Weighted cluster bounds for the spinless t–V model on the square lattice of staggered dimers at n = 1/6

Spinless fermions move on an infinite two-dimensional lattice with sites A and B in each cell. Each cell's bonds, with the far end's cell offset in brackets, are of three types:
  α (dimers): A–B, with t = 1, V = 1
  β (between dimers): B–A(1,0), B–A(0,1), with t = 0.5, V = 0.5
  γ (between dimers): B–A(1,1), with t = 0.5, V = 0.5
Each site has four bonds.

  H = Σ_bonds [−t T_ij + V n_i n_j],

with T_ij = c†_i c_j + h.c. and n_i = c†_i c_i. There are n = 1/6 fermions per site, or 1/3 per cell, and e is the ground-state energy per site. How well do clusters of 2 to 14 sites bound e from below?

Bounds are rounded outwards (lower ones down, upper ones up), and a tiny safety margin can shift even round values. Unless stated otherwise, gaps and percentages come from the printed numbers.

Single bonds. Sharing each site's terms equally among its bonds writes H − μ Σ n_i, with μ = −2, as a sum of two-site operators h.
  α, 1 per cell: h = −T_12 + n_1 n_2 + 0.5(n_1 + n_2). With N = 0 to 2 fermions the lowest levels are 0, −0.5 and 2.
  β, 2 per cell: h = −0.5 T_12 + 0.5 n_1 n_2 + 0.5(n_1 + n_2). The levels are 0, 0 and 1.5.
  γ, 1 per cell: the same h as β.
A cell has ⟨Σ n_i⟩ = 1/3, so e ≥ [−0.5 + 2 × (0) + 0 − 2 × 1/3]/2 ≥ −0.5834.

Upper bounds come from trial states. Uncorrelated sites, filled at random, have energy 5/144. A Hartree–Fock state with about equal densities on all sites gives e ≤ −0.3092. Separate strips holding 7/8 of the bonds, in matrix-product states of bond dimension 50, give e ≤ −0.2953. A gap is the distance from a lower bound to −0.3092, relative to the energy 5/144 + 0.3092 ≈ 0.3439 gained over the uncorrelated sites.

Anderson's clusters. Averaging a ground state over the lattice's symmetries keeps its energy and gives equivalent terms equal means. All sites are equivalent. So if a cluster operator h has the same total coefficient, for each type of term, as one cell of H − μ Σ n_i, then 2e − (1/3)μ = ⟨h⟩, which is at least the lowest level λ of h over all sectors of particle number. Each bound has its own best μ, and a cluster's means refer to a mixture of the lowest states of h with the right density. Several clusters (I, II, …) may share h, and then their λ add. In equal sharing, each of them counts once for every symmetric copy that it has per cell. The table gives the lower bound on e when each total is shared equally, and when the shares are optimized. Sites are named by position, so B10 is site B of cell (1,0).
row | sites | shape | bonds | largest sector | equal weights | optimized | gap | seconds
(a) | A00 B00 A01; A00 B00 A11 | path; path | 1α 1β; 1α 1γ | 3 | −0.4507 | −0.4167 | 31% | <0.1
(b) | B00 A01 B01 A11 | 4-ring | 1α 2β 1γ | 6 | −0.4364 | −0.4167 | 31% | <0.1
(c) | A00 B00 A01 A11 | star | 1α 1β 1γ | 6 | −0.5001 | −0.4167 | 31% | <0.1
(d) | A00 B00 A01 B01 A11 | 4-ring, one dangling site | 2α 2β 1γ | 10 | −0.4450 | −0.4167 | 31% | <0.1
(e) | A00 B00 A01 A10 A11 | star | 1α 2β 1γ | 10 | −0.5512 | −0.4167 | 31% | <0.1
(f) | B00 A01 B01 A10 B10 A11 | two 4-rings | 2α 4β 1γ | 20 | −0.4268 | −0.4167 | 31% | <0.1
(g) | A00 B00 A01 B01 A10 A11 | 4-ring, two dangling sites | 2α 3β 1γ | 20 | −0.4798 | −0.4167 | 31% | <0.1
(h) | A00 B00 A01 B01 A10 B10 A11 | two 4-rings, one dangling site | 3α 4β 1γ | 35 | −0.4348 | −0.3913 | 24% | <0.1
(i) | A00 B00 A01 B01 A10 B10 A11 B11 | two 4-rings, two dangling sites | 4α 4β 1γ | 70 | −0.4313 | −0.3657 | 16% | <0.1
(j) | B00 A01 B01 A10 B10 A11 B11 A12 A21 | four 4-rings | 3α 6β 3γ | 126 | −0.3856 | −0.3618 | 15% | 0.1
(k) | A00 B00 A01 B01 A10 B10 A11 B11 A12 | three 4-rings, one dangling site | 4α 5β 2γ | 126 | −0.3885 | −0.3591 | 15% | 0.2
(l) | A00 B00 A01 B01 A10 B10 A11 B11 A12 A21 | four 4-rings, one dangling site | 4α 6β 3γ | 252 | −0.3651 | −0.3498 | 12% | 0.2
(m) | A00 B00 A01 B01 A02 A10 B10 A11 B11 A12 | three 4-rings, two dangling sites | 4α 6β 2γ | 252 | −0.3999 | −0.3570 | 14% | 0.3
(n) | B00 A01 B01 A10 B10 A11 B11 A12 B12 A21 B21 A22 | six 4-rings | 5α 8β 4γ | 924 | −0.3559 | −0.3453 | 10% | 0.7
(o) | A00 B00 A01 B01 A02 A10 B10 A11 B11 A12 A20 A21 | four 4-rings, three dangling sites | 4α 8β 3γ | 924 | −0.4024 | −0.3478 | 11% | 1
(p) | B00 A01 B01 A02 B02 A10 B10 A11 B11 A12 B12 A21 B21 A22 | seven 4-rings | 6α 10β 4γ | 3432 | −0.3604 | −0.3421 | 9.6% | 4
(q) | A00 B00 A01 B01 A02 B02 A10 B10 A11 B11 A12 B12 A21 A22 | six 4-rings, one dangling site | 6α 9β 4γ | 3432 | −0.3692 | −0.3415 | 9.4% | 10
With equal weights (c), (d), (e), (g), (h), (i), (m), (o), (p) and (q) each lose to some smaller cluster. Optimized, (l) with 10 sites beats every equal-weight row. At equal size, optimized (k) beats (j) and (q) beats (p) despite having fewer bonds.

Number the sites as listed, from 1. Row (a) has bonds α 12, β 23 in I and α 12, γ 23 in II. Its optimized weights, at μ = −2.5, round to
  h on I = −0.54 T_12 − T_23 + 0.67 n_1 n_2 + n_2 n_3 + 0.54 n_1 + 1.54 n_2 + n_3.
  h on II = −0.46 T_12 − 0.5 T_23 + 0.33 n_1 n_2 + 0.5 n_2 n_3 + 0.46 n_1 + 0.96 n_2 + 0.5 n_3.
With 0, 1, 2, … fermions the lowest levels are about 0.000, 0.000, 0.89, 4.75 on I; 0.000, 0.000, 0.59, 2.75 on II. The proved minima give e ≥ [−0.0001 − 0.0001 − 2.5 × 1/3]/2 ≥ −0.4168. Keeping more decimals of the minima gives −0.4167.

Row (j) has bonds α 23 45 67, β 12 14 36 56 78 79, γ 16 38 59. In its certificate, at μ = −1.35, h is the sum over rows of the coefficient times the average of the operators.
operators | equal share | mean at equal shares (uncertified) | optimized coefficient, rounded
T_ij on α bonds, total −1:
  T_23, T_45 | 2/3 | 0.44 | −0.43
  T_67 | 1/3 | 0.38 | −0.57
T_ij on β bonds, total −1:
  T_12, T_14 | 1/3 | 0.17 | −0.34
  T_36, T_56 | 1/3 | 0.35 | −0.32
  T_78, T_79 | 1/3 | 0.17 | −0.34
T_ij on γ bonds, total −0.5:
  T_16 | 1/3 | 0.28 | −0.29
  T_38, T_59 | 2/3 | 0.27 | −0.21
n_i n_j on α bonds, total 1:
  n_2 n_3, n_4 n_5 | 2/3 | 0.00009 | 0.5
  n_6 n_7 | 1/3 | 0.00 | 0.5
n_i n_j on β bonds, total 1:
  n_1 n_2, n_1 n_4 | 1/3 | 0.01 | 0.24
  n_3 n_6, n_5 n_6 | 1/3 | 0.02 | 0.49
  n_7 n_8, n_7 n_9 | 1/3 | 0.003 | 0.27
n_i n_j on γ bonds, total 0.5:
  n_1 n_6 | 1/3 | 0.00 | 0.37
  n_3 n_8, n_5 n_9 | 2/3 | 0.0002 | 0.13
n_i, total 2.7:
  n_1 | 1/9 | 0.08 | 0.25
  n_2, n_4 | 2/9 | 0.19 | 0.39
  n_3, n_5 | 2/9 | 0.25 | 0.57
  n_6 | 1/9 | 0.23 | 0.79
  n_7 | 1/9 | 0.15 | 0.53
  n_8, n_9 | 2/9 | 0.07 | 0.17
The levels are about 0.00, −0.274, −0.275, −0.256, −0.09, 0.27, 0.92, 1.77, 2.69, 5.20. The proved minimum gives e ≥ [−0.2749 − 1.35 × 1/3]/2 ≥ −0.3625. A separate certificate, not shown, has less rounded coefficients, and its own minimum over all particle numbers gives −0.3618. Equal weights let ⟨n_3⟩ exceed ⟨n_8⟩ by 0.18, and the optimum brings both to about 0.17.

Reweighting (j) gains 0.0238, or 31% of its gap at equal weights. By the unrounded bounds of separate runs, reweighting only n_i gives 99% of that gain, only T_ij gives 50% and only n_i n_j gives 22%. Reweighting all but n_i gives 60%, all but T_ij gives over 99% and all but n_i n_j gives over 99%.

The gap 0.0526 of (j) splits among the terms of H by the difference of their uncertified means:
term | coefficient per site | mean in the bound | in the best trial state | part of the gap
T_ij on α bonds | −0.5 | 0.332 | 0.296 | 0.018
T_ij on β bonds | −0.5 | 0.236 | 0.233 | 0.002
T_ij on γ bonds | −0.25 | 0.331 | 0.233 | 0.025
n_i n_j on α bonds | 0.5 | 0.00002 | 0.006 | 0.003
n_i n_j on β bonds | 0.5 | 0.011 | 0.014 | 0.002
n_i n_j on γ bonds | 0.25 | 0.0001 | 0.014 | 0.003

Result: −0.3415 ≤ e ≤ −0.3092, a gap of 9.4%. The lower bound comes from row (q), by a separate certificate that is not shown.